20 bosons on Haldane's sphere at 2l = 8 with Gaussian repulsion

N = 20 bosons share the 9 orbitals of one Landau level on a sphere, a finite shell with l = 4. That is the value 2l = (1/2) N − 2 of the Read–Rezayi ν = 2 state. With n_m the number of pairs of angular momentum 2l − m (m even), and Haldane's pseudopotentials V_m as coefficients,
H = 0.86 n₀ + 0.663 n₂ + 0.543 n₄ + 0.477 n₆ + 0.451 n₈.
These are the rounded values for exp(−r²/18) in the n = 0 Landau level, with r the chord in magnetic lengths ℓ and radius √4. There is no neutralizing background. Bound the ground-state energy E.

Bounds are rounded outwards (lower ones down, upper ones up), and the certificate's constant down. Gaps come from the printed numbers, and the shares of the excess are rounded to sum to 100%.

The 5 numbers n_m ≥ 0 sum to 190. Spread evenly over the pair states they give 130.728, the mean energy of all 3,108,105 states. The occupations 600080006 of the L_z orbitals give E ≤ 124.896. An unrestricted condensate (0.2 s) gives E ≤ 125.884. The best vector in 61,731 occupation states (6 s) gives E ≤ 123.375. Gaps to the best upper bound are given as shares of the 7.353 gained below that mean.

Minimizing ⟨H⟩ over mean n_m, under conditions that every state obeys, bounds E from below. The rank-k density multipole has the square G_k = 20 + 2 Σ R_k(m) n_m ≥ 0, where the 6j symbol in R_k(m) = 9(−1)^m{4 4 8−m; 4 4 k} makes it a polynomial in x = (8 − m)(9 − m)/40 − 1: R₁ = x, R₂ = (120 x² + 3 x − 40)/77.
With G₁ alone, the minimum 121.715 has n₂ ≈ 154.55 and n₄ = 390/11, where R₁ ≈ 0.050, −0.500 and G₁ = 0. Dually, with rounded multipliers, every V_m ≥ 0.6520 + 0.2182 R₁, and Σ R_k n_m ≥ −10, so E ≥ 190·0.6520 − 10·0.2182 ≥ 121.698.
With G₁ and G₂ alone, the minimum 123.321 has n₀ ≈ 28.27, n₂ ≈ 122.96 and n₈ ≈ 38.77, where R₂ ≈ 0.509, −0.514, 1.000 and G₁ = G₂ = 0. Dually, again with rounded multipliers, every V_m ≥ 0.6624 + 0.2331 R₁ + 0.0217 R₂, so E ≥ 190·0.6624 − 10·0.2548 ≥ 123.308.
With G₁, …, G₃ alone, the minimum 123.334 has n₀ ≈ 36.28, n₂ ≈ 90.51, n₄ ≈ 39.32 and n₈ = 215/9, where R₃ ≈ 0.255, −0.155, 0.474, −1.000 and G₁ = G₂ = G₃ = 0.
Each row gives the bound, and the multipole that its minimum violates most, both from unrounded n_m.
conditions | E ≥ | gap | worst multipole | time
G_k, k ≤ 1 | 121.715 | 23% | G₂ = −149 | <1 ms
G_k, k ≤ 2 | 123.321 | 0.73% | G₃ = −81 | <1 ms
G_k, k ≤ 3 | 123.334 | 0.56% | all ≥ 0 | <1 ms
Onsager's choice, subtracting the potential's own multipole expansion, gives 123.238 (gap 1.9%).

A rounded certificate for the full linear program subtracts
0.11646 G₁ + 0.01085 G₂ + 0.00016 G₃
from H, leaving the constant −2.549400 and pair energies ≥ 0.662535. So E ≥ 190·0.662535 − 2.549400 ≥ 123.332. The best trial state's excess of 0.043 over that sits, by unrounded values, in G₂ (82%), G₃ (9%) and n₆ (5%), with the other 4% in smaller terms. The unrounded certificate, which isn't printed, proves the stronger 123.334.

In all, 123.334 ≤ E ≤ 123.375, with the lower bound from the unrounded certificate.

The mean n_m at each optimum, and the structure factor from all the unrounded n_m (uncertified):
m | x | spread evenly | linear program | best trial
0 | 0.80 | 71.78 | 36.28 | 38.82
2 | 0.05 | 54.89 | 90.51 | 84.30
4 | −0.50 | 38.00 | 39.32 | 35.49
6 | −0.85 | 21.11 | 0 | 25.72
8 | −1.00 | 4.22 | 23.89 | 5.66
G_k/20 for k = 1, …, 8, linear program: 0, 0, 0, 6.09, 1.38, 6.73, 0.63, 3.82.
Best trial: 0.00, 0.16, 1.24, 3.77, 4.17, 3.32, 2.93, 3.27.

Adding ⟨H⟩ ≤ 123.375 and extremizing each quantity proves that every ground state has 35.11 ≤ ⟨n₀⟩ ≤ 49.16, 39.55 ≤ ⟨n₂⟩ ≤ 99.24, ⟨G₅⟩ ≤ 135.97 and G₁ ≤ 0.351. As L(L + 1) = 20 G₁, its angular momentum is L ≤ 2, out of a possible 80.